Temple's inequality for a quadratic-plus-quartic potential on the line

(a) A particle on the line has H = −d²/dx² + V with V = x⁴/20 − x²/4 (ħ²/2m = 1). E₀ is its lowest energy among odd states. Enclose E₀ from the mean and variance of H in simple states, with a proved bound on the next level.
(b) As in (a), with V = x⁴/2 − x²/4.

Bounds are rounded outwards (lower ones down, upper ones up), and energy variances are rounded up. Gaps and percentages come from the rounded numbers as printed.

(a) Writing ψ = xf(|x|) makes f a radial function in 3 dimensions, with ∇²f = f″ + 2f′/x and weight x². Below, x stands for |x|.

Let E₁ be the next level in this sector. The harmonic potential V₀ = x²/4 has levels eₙ = (1/2)(4n + 3). Since
  V − V₀ + 5/4 = x⁴/20 − x²/2 + 5/4 = (1/20)(x² − 5)² ≥ 0
min–max gives E₁ ≥ 7/2 − 5/4 = 9/4.

If E₁ ≥ ρ, then (H − E₀)(H − ρ) ≥ 0, so a state of mean energy η < ρ and variance σ² gives Temple's bounds η − σ²/(ρ − η) ≤ E₀ ≤ η. Take ρ = 9/4.

For f = φ = e^(−x²/4), (H − 3/2)f = (x⁴/20 − x²/2)φ. Averaging over the normalized φ², ⟨xⁿ⁺²⟩/⟨xⁿ⟩ = n + 3, so ⟨x²⟩ = 3, ⟨x⁴⟩ = 15, ⟨x⁶⟩ = 105 and ⟨x⁸⟩ = 945. Then
  (f, (H − 3/2)f) = ⟨x⁴/20 − x²/2⟩ = 3/4 − 3/2 = −3/4
  ‖(H − 3/2)f‖² = ⟨x⁸/400 − x⁶/20 + x⁴/4⟩ = 189/80 − 21/4 + 15/4 = 69/80
so η = 3/2 − 3/4 = 3/4 and σ² = 69/80 − (3/4)² = 3/10. Thus E₀ ≥ 3/4 − (3/10)/(9/4 − 3/4) = 11/20 = 0.55.

For f = (1 + x²/4)φ with φ = e^(−3x²/8), (H − 1)f = (x⁶/80 − 49x⁴/320 + x²/4 − 1/4)φ. Averaging over the normalized φ², ⟨xⁿ⁺²⟩/⟨xⁿ⟩ = 2(n + 3)/3, so ⟨x²⟩ = 2, ⟨x⁴⟩ = 20/3, ⟨x⁶⟩ = 280/9, ⟨x⁸⟩ = 560/3, ⟨x¹⁰⟩ = 12320/9 and ⟨x¹²⟩ = 320320/27. Then
  ‖f‖² = ⟨x⁴/16 + x²/2 + 1⟩ = 5/12 + 1 + 1 = 29/12
  (f, (H − 1)f) = ⟨x⁸/320 − 33x⁶/1280 − 29x⁴/320 + 3x²/16 − 1/4⟩ = 7/12 − 77/96 − 29/48 + 3/8 − 1/4 = −67/96
  ‖(H − 1)f‖² = ⟨x¹²/6400 − 49x¹⁰/12800 + 3041x⁸/102400 − 53x⁶/640 + 89x⁴/640 − x²/8 + 1/16⟩ = 1001/540 − 3773/720 + 21287/3840 − 371/144 + 89/96 − 1/4 + 1/16 = 11063/34560
so η = 1 + (−67/96)/(29/12) = 165/232 and σ² = (11063/34560)/(29/12) − (67/232)² < 0.0491. Thus E₀ ≥ 165/232 − 0.0491/(9/4 − 165/232) > 0.679.

So 0.679 ≤ E₀ ≤ 0.712, a gap of 3.3% of the height above the bottom of the well (1.01). Numerically (uncertified) E₀ ≈ 0.7010. On the same scale the lower bounds 0.550 and 0.679 miss it by 15% and 2.2%, and the upper bounds 0.750 and 0.712 by 4.9% and 1.1%. Weinstein's η − σ, which is first order in σ, gives only E₀ ≥ 0.489 for the last state.

(b) The harmonic potential V₀ = 9x²/4 has levels eₙ = (3/2)(4n + 3). Since
  V − V₀ + 25/8 = x⁴/2 − 5x²/2 + 25/8 = (1/2)(x² − 5/2)² ≥ 0
min–max gives E₁ ≥ 21/2 − 25/8 = 59/8.

Take ρ = 59/8.

For f = φ = e^(−5x²/8), (H − 15/4)f = (x⁴/2 − 29x²/16)φ. Averaging over the normalized φ², ⟨xⁿ⁺²⟩/⟨xⁿ⟩ = 2(n + 3)/5, so ⟨x²⟩ = 6/5, ⟨x⁴⟩ = 12/5, ⟨x⁶⟩ = 168/25 and ⟨x⁸⟩ = 3024/125. Then
  (f, (H − 15/4)f) = ⟨x⁴/2 − 29x²/16⟩ = 6/5 − 87/40 = −39/40
  ‖(H − 15/4)f‖² = ⟨x⁸/4 − 29x⁶/16 + 841x⁴/256⟩ = 756/125 − 609/50 + 2523/320 = 14019/8000
so η = 15/4 − 39/40 = 111/40 and σ² = 14019/8000 − (39/40)² = 3207/4000. Thus E₀ ≥ 111/40 − (3207/4000)/(59/8 − 111/40) = 47853/18400 > 2.600.

So 2.600 ≤ E₀ ≤ 2.775, a gap of 6.3% of the height above the bottom of the well (2.76). Numerically (uncertified) E₀ ≈ 2.7243. On the same scale the lower bound misses it by 4.5%, and the upper by 1.8%. Weinstein's η − σ, which is first order in σ, gives only E₀ ≥ 1.879 for this state.